Keeping one direction of a positive remainder for a three-term power-law potential in three dimensions

(a) A particle in three dimensions has H = −∇² + V with V = 4r³ + r²/2 + 16/r (ħ²/2m = 1). E₀ is its lowest energy with angular momentum ℓ = 2. Compare V with a solvable potential, then improve that bound by the Cauchy–Schwarz inequality.
(b) As in (a), with V = 4r³ + 2r² + 16/r.

Bounds are rounded outwards (lower ones down, upper ones up). Percentages come from the rounded numbers as printed.

(a) Writing ψ = r²Yf(r), with Y a spherical harmonic, makes f a radial function in 7 dimensions, with ∇²f = f″ + 6f′/r and weight r⁶.

With the Coulomb potential V₀ = −18/r, H₀ has levels eₙ = −81/(n + 3)². It has φ = e^(−3r) at energy e₀ = −9 and a gap Δ = 63/16 above it. The remainder P = V − V₀ − 71/2 is nonnegative,
  r(V − V₀ − 71/2) = 4r⁴ + r³/2 − 71r/2 + 34 = (r − 5/4)²(4r² + 21r/2 + 16) + 4(r − 3/2)² + 3r/32 ≥ 0
and dropping it gives E₀ ≥ −9 + 71/2 = 53/2.

Keep instead P ≥ |Pφ⟩⟨Pφ|/⟨P⟩ and H₀ ≥ e₀ + Δ(1 − |φ⟩⟨φ|). Their sum exceeds e₀ by at least the lower eigenvalue δ of a 2 × 2 matrix on the span of φ and Pφ, with trace Δ + ⟨P²⟩/⟨P⟩ and determinant Δ⟨P⟩. Averaging over the normalized φ², ⟨rⁿ⁺¹⟩/⟨rⁿ⟩ = (n + 7)/6, so ⟨1/r²⟩ = 6/5, ⟨1/r⟩ = 1, ⟨r⟩ = 7/6, ⟨r²⟩ = 14/9, ⟨r³⟩ = 7/3, ⟨r⁴⟩ = 35/9, ⟨r⁵⟩ = 385/54 and ⟨r⁶⟩ = 385/27. Then
  ⟨P⟩ = ⟨4r³ + r²/2 − 71/2 + 34/r⟩ = 28/3 + 7/9 − 71/2 + 34 = 155/18
  ⟨P²⟩ = ⟨16r⁶ + 4r⁵ + r⁴/4 − 284r³ + 473r²/2 + 34r + 5041/4 − 2414/r + 1156/r²⟩ = 6160/27 + 770/27 + 35/36 − 1988/3 + 3311/9 + 119/3 + 5041/4 − 2414 + 6936/5 = 10619/45
  trace = 63/16 + (10619/45)/(155/18) = 388633/12400 and determinant = 1085/32
so E₀ ≥ 53/2 + δ = 53/2 + 388633/24800 − √((388633/24800)² − 1085/32) > 27.62. From above, φ itself gives E₀ ≤ 53/2 + 155/18 = 316/9 < 35.12.

Take f = (1 − r/3)φ with φ = r⁵ e^(−6r), so that f′/φ = 2r − 8 + 5/r. Averaging over the normalized φ², ⟨rⁿ⁺¹⟩/⟨rⁿ⟩ = (n + 17)/12, so ⟨1/r²⟩ = 3/5, ⟨1/r⟩ = 3/4, ⟨r⟩ = 17/12, ⟨r²⟩ = 17/8, ⟨r³⟩ = 323/96, ⟨r⁴⟩ = 1615/288 and ⟨r⁵⟩ = 11305/1152. Then
  norm = ⟨r²/9 − 2r/3 + 1⟩ = 17/72 − 17/18 + 1 = 7/24
  kinetic = ⟨4r² − 32r + 84 − 80/r + 25/r²⟩ = 17/2 − 136/3 + 84 − 60 + 15 = 13/6
  potential = ⟨4r⁵/9 − 47r⁴/18 + 11r³/3 + r²/2 + 16r/9 − 32/3 + 16/r⟩ = 11305/2592 − 75905/5184 + 3553/288 + 17/16 + 68/27 − 32/3 + 12 = 4015/576
and E₀ ≤ (13/6 + 4015/576)/(7/24) = 5263/168 < 31.33.

So 27.62 ≤ E₀ ≤ 31.33, a gap of 35% of the height above the bottom of the well (10.7). Numerically (uncertified) E₀ ≈ 31.166. On the same scale the lower bounds 26.50 and 27.62 miss it by 44% and 33%, and the upper bounds 35.12 and 31.33 by 37% and 1.5%. The projection recovers 24% of what dropping P lost. Temple's inequality can't use this φ and this gap, because ⟨P⟩ ≥ Δ.

(b) With the Coulomb potential V₀ = −18/r, H₀ has levels eₙ = −81/(n + 3)². It has φ = e^(−3r) at energy e₀ = −9 and a gap Δ = 63/16 above it. The remainder P = V − V₀ − 38 is nonnegative,
  r(V − V₀ − 38) = 4r⁴ + 2r³ − 38r + 34 = (r − 5/4)²(4r² + 12r + 151/11) + (441/44)(r − 47/42)² ≥ 0
and dropping it gives E₀ ≥ −9 + 38 = 29.

Averaging over the normalized φ², ⟨rⁿ⁺¹⟩/⟨rⁿ⟩ = (n + 7)/6, so ⟨1/r²⟩ = 6/5, ⟨1/r⟩ = 1, ⟨r⟩ = 7/6, ⟨r²⟩ = 14/9, ⟨r³⟩ = 7/3, ⟨r⁴⟩ = 35/9, ⟨r⁵⟩ = 385/54 and ⟨r⁶⟩ = 385/27. Then
  ⟨P⟩ = ⟨4r³ + 2r² − 38 + 34/r⟩ = 28/3 + 28/9 − 38 + 34 = 76/9
  ⟨P²⟩ = ⟨16r⁶ + 16r⁵ + 4r⁴ − 304r³ + 120r² + 136r + 1444 − 2584/r + 1156/r²⟩ = 6160/27 + 3080/27 + 140/9 − 2128/3 + 560/3 + 476/3 + 1444 − 2584 + 6936/5 = 10844/45
  trace = 63/16 + (10844/45)/(76/9) = 49361/1520 and determinant = 133/4
so E₀ ≥ 29 + δ = 29 + 49361/3040 − √((49361/3040)² − 133/4) > 30.05. From above, φ itself gives E₀ ≤ 29 + 76/9 = 337/9 < 37.45.

Take f = (1 + r)φ with φ = r³ e^(−6r), so that f′/φ = −6r − 2 + 3/r. Averaging over the normalized φ², ⟨rⁿ⁺¹⟩/⟨rⁿ⟩ = (n + 13)/12, so ⟨1/r²⟩ = 12/11, ⟨1/r⟩ = 1, ⟨r⟩ = 13/12, ⟨r²⟩ = 91/72, ⟨r³⟩ = 455/288, ⟨r⁴⟩ = 455/216 and ⟨r⁵⟩ = 7735/2592. Then
  norm = ⟨r² + 2r + 1⟩ = 91/72 + 13/6 + 1 = 319/72
  kinetic = ⟨36r² + 24r − 32 − 12/r + 9/r²⟩ = 91/2 + 26 − 32 − 12 + 108/11 = 821/22
  potential = ⟨4r⁵ + 10r⁴ + 8r³ + 2r² + 16r + 32 + 16/r⟩ = 7735/648 + 2275/108 + 455/36 + 91/36 + 52/3 + 32 + 16 = 73549/648
and E₀ ≤ (821/22 + 73549/648)/(319/72) < 34.05.

So 30.05 ≤ E₀ ≤ 34.05, a gap of 34% of the height above the bottom of the well (11.6). Numerically (uncertified) E₀ ≈ 33.553. On the same scale the lower bounds 29.00 and 30.05 miss it by 39% and 30%, and the upper bounds 37.45 and 34.05 by 34% and 4.3%. The projection recovers 23% of what dropping P lost. Temple's inequality can't use this φ and this gap, because ⟨P⟩ ≥ Δ.